From D towards DQG, one inequality at a time: MgCl⁺ at 3.1 Å, (6e, 7o)

The bond is stretched from 2.15 to 3.1 Å. H is the Coulomb Hamiltonian of 6 electrons in the 7 natural orbitals of a ¹A₁ CASSCF/cc-pVDZ solution, with 11 inner orbitals (7 a₁, 2 b₁, 2 b₂) kept full. This finite model is defined by its integrals in double precision, and its lower bounds say nothing about the continuum.

Orbitals (C2v labels; main atomic weights; outer means beyond the valence shells):
1 (b₂), 2 (b₁): Cl 3pπ
3 (a₁): σ; Cl 3p 60%, Mg 3s 36%
4 (a₁): σ*; Mg 3s 58%, Cl 3p 39%
5 (b₁): outer Cl dπ
6 (a₁): outer Cl d
7 (b₂): outer Cl dπ

The determinant Φ with occupations |2220000⟩ lies at −658.7956 hartree. E is H's lowest singlet eigenvalue, in millihartree (mEh) from there, and −E will be called the correlation energy. Starting from the D lower bound, how much does each short violated inequality of type Q or G buy?

Energy bounds are rounded outwards (lower ones down, upper ones up). The gaps and percentages that follow come from the printed numbers.

⟨H⟩ is linear in the one- and two-electron density matrices (the moments), so its minimum under conditions that every state obeys is a lower bound, here certified in interval arithmetic. The minimizing moments are called the optimum. With annihilators a, occupations n = a†a and their total N, ⟨B†B⟩ ≥ 0 for any linear combination B of monomials aa (D), a†a† (Q) or a†a (G). The moments are spin-invariant, and obey the sum rules ⟨X(N − 6)⟩ = ⟨XS_z⟩ = 0 for X = 1 or a†a.

Full CI (142 ¹A₁ functions) gives a state Ψ with the leading weights |2220000⟩ 0.855, |2202000⟩ 0.129, |2020020⟩ 0.0024, |1120101⟩ 0.0021, |2110110⟩ 0.0018, |0220002⟩ 0.0015 and occupations 1.991, 1.985, 1.732, 0.265, 0.010, 0.009, 0.009. Ψ proves E ≤ −82.04 and is numerically exact, so a lower bound's gap to that is its own slack. D gives E ≥ −570.5, a gap of 595% of the correlation energy, and DQG gives E ≥ −92.51 (13%, in 0.1 s). Each step below finds a few monomials that expose a violation in the last optimum, imposes the condition on all their combinations (a small block of its matrix), and minimizes again. Progress is given as a share of the way from D to DQG. Moments are uncertified, and those of the D optimum include the occupations 1.815, 1.001, 2.162, 0.831, 0.061, 0.007, 0.123.

Step 1. The optimum violates Q on orbital 3 [σ]. For B = a†₃↑a†₃↓, B†B = (1−n₃↑)(1−n₃↓) = 1 − n₃↑ − n₃↓ + n₃↑n₃↓ has the mean 0.132 in Ψ, but −1.158 in that optimum. Then E ≥ −525.4, up by 45.1, and 9.4% of the way.

Step 2. The optimum violates G on orbitals 1 [Cl 3pπ], 3 [σ] and 4 [σ*]. Take B₁ = n₁↑ and B₂ = a†₃↓a₄↓.
rounded mean of | Ψ | after step 1
B₁†B₁ = n₁↑ | 0.995 | 0.707
B₂†B₂ = (1−n₃↓)n₄↓ = n₄↓ − n₃↓n₄↓ | 0.132 | −0.057
B₁†B₂ = n₁↑a†₃↓a₄↓ | 0.000 | −0.994
The last column's −0.057 for B₂ is already impossible, and the cross term makes it worse. For B = B₁ + B₂, ⟨B†B⟩ = 0.707 − 0.057 − 2×0.994 = −1.338, against 1.127 in Ψ. Then E ≥ −515.9, up by 9.5, and 11% of the way.

Step 3. The optimum violates Q on orbital 2 [Cl 3pπ]. For B = a†₂↑a†₂↓, B†B = (1−n₂↑)(1−n₂↓) = 1 − n₂↑ − n₂↓ + n₂↑n₂↓ has the mean 0.005 in Ψ, but −1.047 in that optimum. Then E ≥ −489.6, up by 26.3, and 17% of the way.

Step 4. The optimum violates G on orbitals 2 [Cl 3pπ] and 3 [σ]. For B = a†₃↑a₂↑, B†B = n₂↑(1−n₃↑) = n₂↑ − n₂↑n₃↑ has the mean 0.132 in Ψ, but −0.828 in that optimum. Then E ≥ −482.1, up by 7.5, and 18% of the way.

Step 5. The optimum violates G on orbitals 2 [Cl 3pπ], 3 [σ] and 4 [σ*]. Take B₁ = a†₄↑a₂↓ and B₂ = a†₃↑a₂↓.
rounded mean of | Ψ | after step 4
B₁†B₁ = n₂↓(1−n₄↑) = n₂↓ − n₂↓n₄↑ | 0.862 | −0.076
B₂†B₂ = n₂↓(1−n₃↑) = n₂↓ − n₂↓n₃↑ | 0.132 | −0.131
B₁†B₂ = −n₂↓a†₃↑a₄↑ | 0.000 | 0.721
The last column's −0.131 for B₂ is already impossible, and the cross term makes it worse. For B = B₁ − B₂, ⟨B†B⟩ = −0.076 − 0.131 − 2×0.721 = −1.649, against 0.994 in Ψ. Then E ≥ −452.0, up by 30.1, and 25% of the way.

Step 6. The optimum violates G on orbitals 1 [Cl 3pπ] and 3 [σ]. For B = a†₃↑a₁↓, B†B = n₁↓(1−n₃↑) = n₁↓ − n₁↓n₃↑ has the mean 0.133 in Ψ, but −0.746 in that optimum. Then E ≥ −430.8, up by 21.2, and 29% of the way.

Step 7. The optimum violates G on orbitals 1 [Cl 3pπ] and 3 [σ]. Take B₁ = a†₁↑a₃↑ and B₂ = a†₃↓a₁↓.
rounded mean of | Ψ | after step 6
B₁†B₁ = (1−n₁↑)n₃↑ = n₃↑ − n₁↑n₃↑ | 0.004 | −0.146
B₂†B₂ = n₁↓(1−n₃↓) = n₁↓ − n₁↓n₃↓ | 0.133 | −0.293
B₁†B₂ = a†₃↑a₁↑a†₃↓a₁↓ = a†₃↑a†₃↓a₁↓a₁↑ | 0.006 | −0.851
The last column's −0.293 for B₂ is already impossible, and the cross term makes it worse. For B = B₁ + B₂, ⟨B†B⟩ = −0.146 − 0.293 − 2×0.851 = −2.141, against 0.149 in Ψ. Then E ≥ −423.8, up by 7.0, and 31% of the way.

Step 8. The optimum violates G on orbital 2 [Cl 3pπ]. For B = a†₂↑a₂↓, B†B = (1−n₂↑)n₂↓ = n₂↓ − n₂↑n₂↓ has the mean 0.003 in Ψ, but −0.462 in that optimum. Then E ≥ −417.9, up by 5.9, and 32% of the way.

Step 9. The optimum violates G on orbitals 1 [Cl 3pπ], 3 [σ] and 4 [σ*]. Take B₁ = a†₄↑a₁↓ and B₂ = a†₃↑a₁↓.
rounded mean of | Ψ | after step 8
B₁†B₁ = n₁↓(1−n₄↑) = n₁↓ − n₁↓n₄↑ | 0.864 | 0.163
B₂†B₂ = n₁↓(1−n₃↑) = n₁↓ − n₁↓n₃↑ | 0.133 | 0.000
B₁†B₂ = −n₁↓a†₃↑a₄↑ | 0.000 | 0.604
In the last column B₂ has a mean square of about zero, which by Cauchy–Schwarz leaves no room for such a cross term. For B = B₁ − B₂, ⟨B†B⟩ = 0.163 + 0.000 − 2×0.604 = −1.045, against 0.997 in Ψ. Then E ≥ −395.3, up by 22.6, and 37% of the way.

Step 10. The optimum violates G on orbital 3 [σ]. For B = a†₃↑a₃↓, B†B = (1−n₃↑)n₃↓ = n₃↓ − n₃↑n₃↓ has the mean 0.002 in Ψ, but −0.545 in that optimum. Then E ≥ −381.2, up by 14.1, and 40% of the way.

Some later steps, taken in the same way:
step | type | the block's lowest eigenvalue | E ≥ | of the way | gap over −E
15 | Q | −0.19 | −329.8 | 50% | 302%
20 | Q | −0.096 | −275.9 | 62% | 236%
30 | Q | −0.026 | −235.8 | 70% | 187%
40 | Q | −0.018 | −220.2 | 73% | 168%

At step 10, withdrawing the block of step 1, 2, 3, 4, 5, 6, 7, 8, 9 or 10 would cost under 0.1, 0.6, 0.3, 0.3, 45.8, under 0.1, 0.2, 6.0, 32.9 or 14.1 mEh. After step 40, the whole matrices still have an eigenvalue of −0.085 in Q and −0.46 in G.